Local energies for Rydberg atoms with blockade on a ring of nine sites

The bonds ⟨ij⟩ are 1–2, 1–9, 2–3, 3–4, 4–5, 5–6, 6–7, 7–8, 8–9. Each atom is 0 or 1 (excited, at energy δ), and bonded atoms are never both excited. Each allowed flip has amplitude −g. Enclose the lowest eigenvalue E₀ for
  (a) g = 1; δ = −1
  (b) g = 1; δ = 1
  (c) g = 3; δ = −1

Bounds are rounded outwards (lower ones down, upper ones up). Percentages come from the rounded numbers as printed.

(a) No off-diagonal element is positive, so by Perron–Frobenius some ground state is nonnegative and has every symmetry. Up to the site permutations (1 2 3 4 5 6 7 8 9) and (1 2)(3 9)(4 8)(5 7), the amplitudes (with their weights) are ψ₁ on 000000000 (1), ψ₂ on 100000000 (9), ψ₃ on 101000000 (9), ψ₄ on 100100000 (9), ψ₅ on 100010000 (9), ψ₆ on 101010000 (9), ψ₇ on 101001000 (18), ψ₈ on 100100100 (3), ψ₉ on 101010100 (9). The weight w counts the configurations that share an amplitude. H is symmetric for the squared norm Σ wψ², and ⟨H⟩ = Σ wψ(Hψ)/Σ wψ². On the amplitudes, H acts as
  (Hψ)₁ = −9ψ₂
  (Hψ)₂ = −ψ₁ − ψ₂ − 2ψ₃ − 2ψ₄ − 2ψ₅
  (Hψ)₃ = −2ψ₂ − 2ψ₃ − 2ψ₆ − 2ψ₇
  (Hψ)₄ = −2ψ₂ − 2ψ₄ − 2ψ₇ − ψ₈
  (Hψ)₅ = −2ψ₂ − 2ψ₅ − ψ₆ − 2ψ₇
  (Hψ)₆ = −2ψ₃ − ψ₅ − 3ψ₆ − 2ψ₉
  (Hψ)₇ = −ψ₃ − ψ₄ − ψ₅ − 3ψ₇ − ψ₉
  (Hψ)₈ = −3ψ₄ − 3ψ₈
  (Hψ)₉ = −2ψ₆ − 2ψ₇ − 4ψ₉
The row sums are −9, −8, −8, −7, −7, −8, −7, −6, −8, so E₀ ≥ −9 (Gershgorin).

For any positive ψ, the lowest level is a weighted average of the entry-by-entry ratios Hψ/ψ, as the overlap of ψ with that nonnegative ground state shows. So the least ratio is a lower bound (Barta), while ⟨H⟩ is an upper bound. ψ = (6, 5, 5, 4, 4, 5, 4, 3, 5) gives Hψ = (−45, −37, −38, −29, −31, −39, −30, −21, −38), with ratios −7.5, −7.4, −7.6, −7.25, −7.75, −7.8, −7.5, −7, −7.6. The least gives E₀ ≥ −39/5 = −7.8, and ⟨H⟩ = (−270 − 1665 − 1710 − 1044 − 1116 − 1755 − 2160 − 189 − 1710)/(36 + 225 + 225 + 144 + 144 + 225 + 288 + 27 + 225) = −1291/171 ≤ −7.5497.

ψ = (19, 16, 17, 12, 14, 18, 13, 8, 17) gives Hψ = (−144, −121, −128, −90, −104, −136, −99, −60, −130), with ratios of about −7.58, −7.56, −7.53, −7.5, −7.43, −7.56, −7.62, −7.5, −7.65. The least gives E₀ ≥ −130/17 ≥ −7.6471, and ⟨H⟩ = (−2736 − 17424 − 19584 − 9720 − 13104 − 22032 − 23166 − 1440 − 19890)/(361 + 2304 + 2601 + 1296 + 1764 + 2916 + 3042 + 192 + 2601) ≤ −7.5596.

Hence −7.6471 ≤ E₀ ≤ −7.5596, a gap of 2.5% of the trial energy's depth below the best unsymmetrized configuration (at −4). Numerically (uncertified) E₀ ≈ −7.5606, so the lower bound has 99% of the slack.

(b) Now
  (Hψ)₁ = −9ψ₂
  (Hψ)₂ = −ψ₁ + ψ₂ − 2ψ₃ − 2ψ₄ − 2ψ₅
  (Hψ)₃ = −2ψ₂ + 2ψ₃ − 2ψ₆ − 2ψ₇
  (Hψ)₄ = −2ψ₂ + 2ψ₄ − 2ψ₇ − ψ₈
  (Hψ)₅ = −2ψ₂ + 2ψ₅ − ψ₆ − 2ψ₇
  (Hψ)₆ = −2ψ₃ − ψ₅ + 3ψ₆ − 2ψ₉
  (Hψ)₇ = −ψ₃ − ψ₄ − ψ₅ + 3ψ₇ − ψ₉
  (Hψ)₈ = −3ψ₄ + 3ψ₈
  (Hψ)₉ = −2ψ₆ − 2ψ₇ + 4ψ₉
The row sums are −9, −6, −4, −3, −3, −2, −1, 0, 0, so E₀ ≥ −9.

ψ = (4, 2, 2, 1, 1, 1, 1, 1, 1) gives Hψ = (−18, −10, −4, −5, −5, −4, −2, 0, 0), with ratios −4.5, −5, −2, −5, −5, −4, −2, 0, 0. The least gives E₀ ≥ −5, and ⟨H⟩ = (−72 − 180 − 72 − 45 − 45 − 36 − 36)/(16 + 36 + 36 + 9 + 9 + 9 + 18 + 3 + 9) = −486/145 ≤ −3.3517.

ψ = (17, 8, 4, 4, 4, 2, 2, 2, 1) gives Hψ = (−72, −33, −16, −14, −14, −8, −7, −6, −4), with ratios of about −4.24, −4.125, −4, −3.5, −3.5, −4, −3.5, −3, −4. The least gives E₀ ≥ −72/17 ≥ −4.2353, and ⟨H⟩ = (−1224 − 2376 − 576 − 504 − 504 − 144 − 252 − 36 − 36)/(289 + 576 + 144 + 144 + 144 + 36 + 72 + 12 + 9) = −2826/713 ≤ −3.9635.

Hence −4.2353 ≤ E₀ ≤ −3.9635, a gap of 6.9% of the trial energy's depth below the best unsymmetrized configuration (at 0). Numerically E₀ ≈ −3.9843, so the lower bound has 92% of the slack.

(c) Now
  (Hψ)₁ = −27ψ₂
  (Hψ)₂ = −3ψ₁ − ψ₂ − 6ψ₃ − 6ψ₄ − 6ψ₅
  (Hψ)₃ = −6ψ₂ − 2ψ₃ − 6ψ₆ − 6ψ₇
  (Hψ)₄ = −6ψ₂ − 2ψ₄ − 6ψ₇ − 3ψ₈
  (Hψ)₅ = −6ψ₂ − 2ψ₅ − 3ψ₆ − 6ψ₇
  (Hψ)₆ = −6ψ₃ − 3ψ₅ − 3ψ₆ − 6ψ₉
  (Hψ)₇ = −3ψ₃ − 3ψ₄ − 3ψ₅ − 3ψ₇ − 3ψ₉
  (Hψ)₈ = −9ψ₄ − 3ψ₈
  (Hψ)₉ = −6ψ₆ − 6ψ₇ − 4ψ₉
The row sums are −27, −22, −20, −17, −17, −18, −15, −12, −16, so E₀ ≥ −27.

ψ = (6, 4, 3, 3, 3, 3, 2, 2, 2) gives Hψ = (−108, −76, −60, −48, −51, −48, −39, −33, −38), with ratios −18, −19, −20, −16, −17, −16, −19.5, −16.5, −19. The least gives E₀ ≥ −20, and ⟨H⟩ = (−648 − 2736 − 1620 − 1296 − 1377 − 1296 − 1404 − 198 − 684)/(36 + 144 + 81 + 81 + 81 + 81 + 72 + 12 + 36) = −3753/208 ≤ −18.0432.

ψ = (16, 11, 9, 7, 8, 8, 6, 5, 6) gives Hψ = (−297, −203, −168, −131, −142, −138, −108, −78, −108), with ratios of about −18.56, −18.45, −18.67, −18.71, −17.75, −17.25, −18, −15.6, −18. The least gives E₀ ≥ −131/7 ≥ −18.7143, and ⟨H⟩ = (−4752 − 20097 − 13608 − 8253 − 10224 − 9936 − 11664 − 1170 − 5832)/(256 + 1089 + 729 + 441 + 576 + 576 + 648 + 75 + 324) ≤ −18.1450.

Hence −18.7143 ≤ E₀ ≤ −18.1450, a gap of 4.0% of the trial energy's depth below the best unsymmetrized configuration (at −4). Numerically E₀ ≈ −18.1687, so the lower bound has 96% of the slack.